The order of 2 forms of GeH₂, by two-sided energy bounds

A. Germylene, GeH₂, lies in the yz plane, with z pointing from Ge along the bisector of its two equal bonds. It has Ge–H = 1.60 Å and ∠HGeH = 91°. Its state is the lowest ¹A₁ in C₂v, from 8a₁² 4b₂² 9a₁².
B. Germylene, GeH₂, lies in the yz plane, with z pointing from Ge along the bisector of its two equal bonds. It has Ge–H = 1.55 Å and ∠HGeH = 119°. Its state is the lowest ³B₁ in C₂v, from 8a₁² 4b₂² 9a₁¹ 4b₁¹.

At each geometry Ĥ is the Coulomb Hamiltonian of 6 electrons (28 more are frozen) in 6 orbitals: the highest occupied orbitals of restricted Hartree–Fock in cc-pVTZ, and the virtual combinations that complete the STO-3G space by largest overlap. Its rounded integrals define a finite-basis problem, not the continuum one. Bound the energy differences, in mEh, from k Lanczos steps on each Hartree–Fock (HF) determinant. Bounds are rounded outwards. Widths are taken from the printed bounds; other table entries, intermediate steps and diagnostics use unrounded values.

As exceptions, Ritz differences, bounds on differences and percentages based on them come from bounds that are already rounded. The percentage after “at least” is rounded down.

Count each spectrum from its own HF energy (−2076.516 Eh for A), so that the first Lanczos element is a₁ = 0. Later diagonal elements are a_k, and off-diagonal ones b_k. β is the second level rounded down, proved by an untimed Cholesky factorization of the whole matrix with its lowest state lifted. Percentages are the largest uncertified weights of excitations.
form | HF energy | states | second level | β | largest part of b₁² | b₁ | a₂ | b₂
A | 0 | 56 | 90% 9a₁² → 4b₁² | 280 | 16% 4b₂ 9a₁ → 5b₂ 10a₁ | 200.53 | 1104.49 | 388.19
B | 16.7041 | 51 | 67% 8a₁ → 9a₁ | 299 | 20% 8a₁ 4b₂ → 10a₁ 5b₂ | 177.13 | 1161.61 | 331.10

The lowest Ritz value U is an upper bound, and Temple's U − σ²/(β − U) a lower one. Lehmann's, the best from the same moments, is the lowest level after adding the diagonal element that makes β an eigenvalue. Take k = 2. For A, U = 1104.49/2 − √(1104.49²/4 + 200.53²) ≈ −35.28, with the residual σ = 388.19×35.28/√(200.53² + 35.28²) = 67.26, so Temple gives −35.28 − 67.26²/315.28 ≈ −49.7. Lehmann's extra element is 280 + 388.19²/(1104.49 − 280 + 200.53²/280) = 435.7, which gives −47.9. For B, U = 1161.61/2 − √(1161.61²/4 + 177.13²) ≈ −26.41, with the residual σ = 331.10×26.41/√(177.13² + 26.41²) = 48.83, so Temple gives −26.41 − 48.83²/325.41 ≈ −33.8. Lehmann's extra element is 299 + 331.10²/(1161.61 − 299 + 177.13²/299) = 412.3, which gives −33.1.

To enclose the difference between B and A (uncertified, 28.03), start from that of the HF energies, add a bound on the first one's correlation energy, and subtract the opposite bound on the second's. The correlation energies shown use Lehmann's bound:
k | ms | correlation, A | correlation, B | Ritz difference (no bound) | Temple | Lehmann | width/difference
1 | 0.2 | [−143.7, 0] | [−105.0, 0] | 16.7 | [−88.3, 160.5] | [−88.3, 160.5] | 8.9
2 | 0.3 | [−47.9, −35.2] | [−33.1, −26.4] | 25.5 | [18.1, 40.1] | [18.8, 38.3] | 0.70
3 | 0.4 | [−41.0, −38.4] | [−29.0, −27.9] | 27.20 | [25.8, 30.8] | [26.1, 29.9] | 0.14
4 | 0.4 | [−39.93, −39.27] | [−28.48, −28.27] | 27.70 | [27.42, 28.78] | [27.49, 28.37] | 0.031
6 | 0.5 | [−39.695, −39.646] | [−28.368, −28.359] | 27.99 | [27.977, 28.112] | [27.982, 28.041] | 0.0021

Against the uncertified −39.686 and −28.364, the printed upper bounds at k = 4 are off by 0.416 and 0.094, which cancel to 0.322 in their difference. In the enclosure they add, along with Lehmann's 0.244 and 0.116, to 0.87 before its own rounding. The first row to prove that B lies above A is k = 2. Correlation within this space raises the difference by at least 67%.

form | largest weights (uncertified) | correlation, k = 6 | above A | kJ/mol | CCSD(T), kJ/mol
A | 96% RHF | [−39.695, −39.646] | 0 | 0 | 0
B | 97% ROHF | [−28.368, −28.359] | [27.982, 28.041] | [73.46, 73.63] | 96.5

No other symmetry of the same spin in this space falls below these bounds. The last column, uncertified, correlates the valence electrons in all of cc-pVTZ. It puts B 31% above the middle of its interval, an effect of the small space that the bounds do not cover.